Bottom of the lowest band, from local energies, in a one-dimensional lattice without a centre of inversion

A particle in the infinite continuum has H = −∇² + V, where

V = C₁ + 0.3 C₂ + 0.5 C₃
C₁ = sin x
C₂ = cos 3x
C₃ = sin 3x

Here x is the position times the lattice's wave number b, and energies are in units of ħ²b²/2m. Bound the least energy E₀, which is measured from V's mean.

Bounds are rounded outwards (lower ones down, upper ones up). Percentages come from the printed numbers.

Term by term V ≥ −(1×1 + 0.3×1 + 0.5×1) = −1.8, and subdividing the cell proves V ≥ v = −1.28. To improve on E₀ ≥ −1.28, write H = (∇ + ∇S)†·(∇ + ∇S) + ε, with S real and periodic. Here ε = V + ∇²S − |∇S|² is the local energy of exp(−S). The first term is nonnegative and annihilates exp(−S), so min ε ≤ E₀ ≤ max ε (Barta).

Build S from C₁, C₂ and C₃. Each symmetrized wave C below has −∇²C = tC, so its coefficient in ∇Cᵢ·∇Cⱼ is that in CᵢCⱼ times (tᵢ + tⱼ − t)/2.

wave | t | size at most
C₁ | 1 | 1
C₂ | 9 | 1
C₃ | 9 | 1
C₄ = cos 2x | 4 | 1
C₅ = sin 2x | 4 | 1
C₆ = cos 4x | 16 | 1
C₇ = sin 4x | 16 | 1
C₈ = cos 6x | 36 | 1
C₉ = sin 6x | 36 | 1

C₁² = 1/2 − (1/2) C₄, so |∇C₁|² = 1/2 + (1/2) C₄
C₁C₂ = −(1/2) C₅ + (1/2) C₇, so ∇C₁·∇C₂ = −(3/2) C₅ − (3/2) C₇
C₁C₃ = (1/2) C₄ − (1/2) C₆, so ∇C₁·∇C₃ = (3/2) C₄ + (3/2) C₆
C₂² = 1/2 + (1/2) C₈, so |∇C₂|² = 9/2 − (9/2) C₈
C₂C₃ = (1/2) C₉, so ∇C₂·∇C₃ = −(9/2) C₉
C₃² = 1/2 − (1/2) C₈, so |∇C₃|² = 9/2 + (9/2) C₈

For S = s₁C₁ + s₂C₂ + s₃C₃, ε has mean −0.5 s₁² − 4.5 s₂² − 4.5 s₃², and its terms include C₁ times 1 − s₁, C₂ times 0.3 − 9 s₂ and C₃ times 0.5 − 9 s₃.

The coefficients 1, 1/30 and 1/18 would make ∇²S cancel V. Tuned for a term-by-term estimate, S = 0.24 C₁ + 0.033 C₂ + 0.055 C₃ gives
ε = −0.047313 + 0.76 C₁ + 0.003 C₂ + 0.005 C₃ − 0.0684 C₄ + 0.02376 C₅ − 0.0396 C₆ + 0.02376 C₇ − 0.008712 C₈ + 0.016335 C₉.
The waves add up to at most 0.9486 in size, so E₀ ≥ −0.996.

Tuned for the true minimum, S = 0.5 C₁ + 0.026 C₂ + 0.055 C₃ gives
ε = −0.1416545 + 0.5 C₁ + 0.066 C₂ + 0.005 C₃ − 0.2075 C₄ + 0.039 C₅ − 0.0825 C₆ + 0.039 C₇ − 0.0105705 C₈ + 0.01287 C₉.
At x = π, ε ≈ −0.508, and subdivision proves −0.528 ≤ ε ≤ 0.53 everywhere.

Since min ε is concave in S, it can be maximized numerically, and then proved by subdivision. The listed waves join S in order of their terms' sizes in the last ε above. The shortfall is measured from the upper end of −0.38564 ≤ E₀ ≤ −0.38563, which Ritz's method and a Schur complement give in 53 fully symmetric functions (the ground state is positive, so it has that symmetry).

waves in S | rounded coefficients of C₁, C₂, C₃ | E₀ ≥ | relative shortfall | time
C₁, C₂ and C₃ | 0.51, 0.026, 0.055 | −0.528 | 37% | 8 ms
+ C₄, C₆ | 0.78, 0.033, 0.032 | −0.442 | 15% | 6 ms
+ C₅, C₇, C₈, C₉ | 0.79, 0.022, 0.037 | −0.398 | 3.2% | 23 ms
+ 9 more from the previous row's ε | 0.82, 0.026, 0.032 | −0.3904 | 1.2% | 15 ms

Second-order perturbation theory gives −1²×(1/2)/1 − 0.3²×(1/2)/9 − 0.5²×(1/2)/9 ≈ −0.5189, which is provably too low, by about 35% of |E₀|.

Scale V by λ, and compare the first row's bound and relative shortfall with those of the Schur complement on the 7 functions of least t, which lowers λV among the rest to a floor proved afresh for each λ. Barta's bounds use the unrounded coefficients.

λ | E₀ at most | floor of λV | rounded coefficients in S | Barta | Schur
0.25 | −0.03151897 | −0.32 | 0.20, 0.008, 0.015 | −0.0623 (98%) | −0.03151922 (0.00079%)
1 | −0.38563 | −1.28 | 0.51, 0.026, 0.055 | −0.528 (37%) | −0.38576 (0.034%)
4 | −2.671 | −5.12 | 0.74, 0.11, 0.17 | −3.10 (16%) | −2.690 (0.71%)
16 | −14.45 | −20.5 | 0.83, 0.37, 0.41 | −15.32 (6.0%) | −15.9 (10%)

Barta's bound is the higher only at λ = 16.